⁵³Mn in the f7/2–p3/2–f5/2–p1/2 shell model with a contact force

⁵³Mn is modelled as five protons outside an inert ⁴⁸Ca core, in the finite basis of the orbits 0f7/2, 1p3/2, 0f5/2 and 1p1/2 at ε = 0, 3.5, 4.7 and 6 MeV. They interact only through the contact force −C b³ δ(r₁ − r₂), for oscillator orbitals of length b, with C = 60 MeV. Bound the ground-state energy E, the lowest of 1,651 levels.

Bounds are rounded outwards (lower ones down, upper ones up). Gaps come from the printed numbers, and each set of other percentages is rounded to sum to 100%, counting any unlisted rest.

Some diagonal elements of the interaction V, in MeV:
f7/2–f7/2, J = 0, 2, 4, 6: −2.92, −0.69, −0.34, −0.17
f7/2–p3/2, J = 2…5: −0.84, 0, −0.26, 0
f7/2–f5/2, J = 1…6: 0, −0.17, 0, −0.38, 0, −1.02
p3/2–p3/2, J = 0, 2: −2.16, −0.43
p3/2–f5/2, J = 1…4: 0, −0.14, 0, −0.47
f5/2–f5/2, J = 0, 2, 4: −2.19, −0.50, −0.21
Between J = 0 pairs in f7/2, p3/2, f5/2, p1/2, V ≈ [−2.92, −1.16, −2.53, −0.82; −1.16, −2.16, −1.01, −1.53; −2.53, −1.01, −2.19, −0.71; −0.82, −1.53, −0.71, −1.08].

Average over all determinants of (f7/2)⁵. Pair counts times means of the unrounded V are 10·(−0.4169) for f7/2–f7/2. With Σε = 0, this centroid gives E ≤ −4.16.

H is the sum over 10 pairs of V + (ε₁ + ε₂)/4, whose lowest eigenvalues are at least −5.180 (J = 0), −1.479 (J = 2), −0.709 (J = 4) and −0.455 (J = 6). So E ≥ 10·(−5.180) ≥ −51.80. By Sasaki's bound one pair state holds at most (5 − 1)/2 = 2 pairs, so filling the multiplets gives E ≥ 2·(−5.180) + 8·(−1.479) ≥ −22.20.

Minimizing ⟨H⟩ over two-body density matrices that obey necessary conditions gives a lower bound. Coupled to good angular momentum, the matrix has 94 entries. D, Q and G require ⟨O†O⟩ ≥ 0 for O = aa, a†a† and a†a, and T1 and T2 require ⟨O†O + OO†⟩ ≥ 0 for a†a†a† and a†a†a, in blocks labelled by the rank of O. Where a row's optimum clearly violates a block not yet imposed, one is named.
conditions | blocks, largest size | E ≥ | gap | violated eigenvalue | time
D | 7, 8 | −51.80 | 1493% | G(1): −1.1 | 20 ms
DQ | 14, 8 | −51.80 | 1493% | G(1): −1.1 | 50 ms
DG | 15, 13 | −9.29 | 72% | T2(1/2): −0.0076 | 0.1 s
DQG | 22, 13 | −9.29 | 72% | T2(1/2): −0.0076 | 90 ms
+T1 | 31, 28 | −9.29 | 72% | T2(1/2): −0.0076 | 0.2 s
+T2 | 41, 89 | −9.19 | 68% | – | 2 s
From above, Hartree–Fock (80 ms) gives −4.87 and diagonalization (1,651 states, 30 ms) gives −7.15. So −9.19 ≤ E ≤ −7.15 MeV, with the lower bound from the +T2 row, whose own certificate isn't printed. Gaps to that upper bound are shares of 2.99 MeV, the trial state's gain below the centroid.

In the trial state, the DQG certificate's squares make up its gap of 2.14 MeV (G 97%, D 3%). Of its 8 G blocks, these matter most. Listed, from unrounded values, are the lowest eigenvalue at the DQ optimum, the MeV lost if the block is dropped, its squares' value in the trial state, and the main transitions in its leading square.
block | eigenvalue | loss | value | transitions
(1) | −1.14 | 2.8 | 0.80 | 51% f5/2→f7/2, 13% p1/2→p3/2, 12% f7/2→f7/2
(3) | −1.14 | 1.0 | 0.72 | 30% f5/2→f7/2, 18% p1/2→f5/2, 14% p1/2→f7/2
(5) | −1.14 | 0.72 | 0.46 | 44% f7/2→f7/2, 39% f5/2→f5/2, 9% f5/2→f7/2
(2) | −0.77 | 0.035 | 0.07 | 19% p3/2→f5/2, 17% p1/2→f5/2, 16% f5/2→f7/2

The orbits' occupations (uncertified), and the number of pairs in the fullest J = 0 state, with I the total spin:
optimum | f7/2 | p3/2 | f5/2 | p1/2 | pairs | ⟨I²⟩
DQ | 3.05 | 0.64 | 1.08 | 0.23 | 10.00 | −180.3
DQG | 4.53 | 0.14 | 0.29 | 0.03 | 1.70 | 0.0
+T1 | 4.53 | 0.14 | 0.29 | 0.03 | 1.70 | 0.0
+T2 | 4.54 | 0.14 | 0.28 | 0.03 | 1.71 | 0.1
Hartree–Fock | 4.98 | 0.01 | 0.01 | <0.001 | 0.50 | 15.8
diagonalization | 4.68 | 0.10 | 0.20 | 0.02 | 1.10 | 15.8
The +T2 optimum is still no state, as an odd number of nucleons has ⟨I²⟩ ≥ 3/4.

With ⟨H⟩ ≤ −7.15 added, the last rung proves that the lowest state has, on average, 3.28 to 5.00 nucleons in f7/2, 0.00 to 1.12 in p3/2, 0.00 to 1.25 in f5/2 and 0.00 to 0.51 in p1/2.